Diffusion coefficient of an exclusion process whose hops depend on four neighbours

Each site of an infinite chain is empty (0) or holds a particle (1). Strings of adjacent sites change at these rates:
001000 ⇌ 000100: 1 both ways
001011 ⇌ 000111: 1 both ways
011001 ⇌ 010101: 1 both ways
011010 ⇌ 010110: 1 both ways
011011 ⇌ 010111: 3 both ways
101001 ⇌ 100101: 1 both ways
101010 ⇌ 100110: 1 both ways
101011 ⇌ 100111: 3 both ways
111000 ⇌ 110100: 1 both ways
111001 ⇌ 110101: 3 both ways
111010 ⇌ 110110: 3 both ways
111011 ⇌ 110111: 3 both ways
In equilibrium the sites are independent, and 0, 1 have probabilities 1/2, 1/2. Particles are conserved, so there is no gap: if nothing else is conserved, hydrodynamics predicts that a wave of small wave number k relaxes at the rate Dk². Bound the Green–Kubo coefficient D.

Bounds are rounded outwards (lower ones down, upper ones up). Percentages come from the printed bounds, and the one after “at least” is rounded down.

The density is 1/2, and the particle number's variance per site is χ = 1/4. By the Varadhan–Spohn formula, Dχ is the infimum of ΣPc(d + δG)². The sum is over the forward moves, of probability P, rate c and particle displacement d, and δG is the change in any weighted count G of local patterns. G = 0 gives Dχ ≤ (1/64) + (1/64) + (1/64) + (1/64) + (1/64)(3) + (1/64) + (1/64) + (1/64)(3) + (1/64) + (1/64)(3) + (1/64)(3) + (1/64)(3) = 11/32, so D ≤ 11/8.

Upper bounds. Let N count a pattern, with * for any site. Scaling one count optimally removes b²/A, where b = ΣPc·d·δG and A = ΣPc·δG². For G = N(1**11) − N(11**1), the flux Pc splits by (d, δG) as (1, −2): 1/512, (1, −1): 17/256, (1, 0): 99/512, (1, 1): 5/64, (1, 2): 1/256. The distinct gains from a pattern of up to 5 sites that contains no 0, alone or less its mirror image:
G | b | A | D ≤
N(1**11) | 1/128 | 69/256 | 1.375
N(1*111) | −1/256 | 35/256 | 1.375
N(1**11) − N(11**1) | 1/64 | 43/256 | 1.370
N(1*111) − N(111*1) | −1/128 | 39/256 | 1.374
Together, N(1**11) − N(11**1), N(1*111) − N(111*1) and N(1*11) − N(11*1) have A = [[86,47,−20], [47,78,44], [−20,44,96]]/512 and b = (1/64, −1/128, 0). The weights −A⁻¹b = (−0.436, 0.492, −0.316) remove b·A⁻¹b, and give D ≤ 1.333.

Lower bounds. Take other reversible rates a, of either sign, on the same moves, such that forward minus backward rates in a window equal h(window less its last site) − h(window less its first). Then ΣPa·δG = 0 for every G, and Cauchy–Schwarz gives Dχ ≥ (ΣPad)²/Σ(Pa²/c).
With each rule padded to 6 sites, take a = −1 for 001000→000100, 2 for 001011→000111, 1 for 011001→010101, 2 for 011010→010110, 4 for 011011→010111, 1 for 101001→100101, 1 for 101010→100110, 3 for 101011→100111, 2 for 111000→110100, 3 for 111001→110101, 4 for 111010→110110, 6 for 111011→110111. Then h = −[**1**] + [**1*1] + [**11*] + [**111] − [*1**1] − [*1*11] + [*11**] + [*111*] − [1**1*] + [1*1**] − [11*1*] + [111**], where brackets test a pattern. So Dχ ≥ (7/16)²/(67/96), and D ≥ 147/134.

Optimizing over all patterns, or all such rates, within a window:
sites | independent choices of a | D ≥ | D ≤ | seconds
2 | – | – | 1.375 | <0.01
3 | – | – | 1.375 | <0.01
4 | – | – | 1.375 | <0.01
5 | – | – | 1.333 | 0.01
6 | 2 | 1.0979 | 1.269 | 0.03
7 | – | – | 1.251 | 0.2
8 | 4 | 1.113 | 1.239 | 0.6
10 | 15 | 1.134 | – | 1

So 1.134 ≤ D ≤ 1.239, a width of 8.5% of the upper bound. The uncorrelated estimate G = 0 is too high by at least 10%. With the same rates at other densities (a on 8 sites, G on 7):
density | bound from G = 0 | D ≥ | D ≤
1/10 | 0.7158 | 0.6201 | 0.6552
1/4 | 0.6797 | 0.3422 | 0.5085
3/4 | 2.430 | 2.329 | 2.386
9/10 | 2.892 | 2.850 | 2.879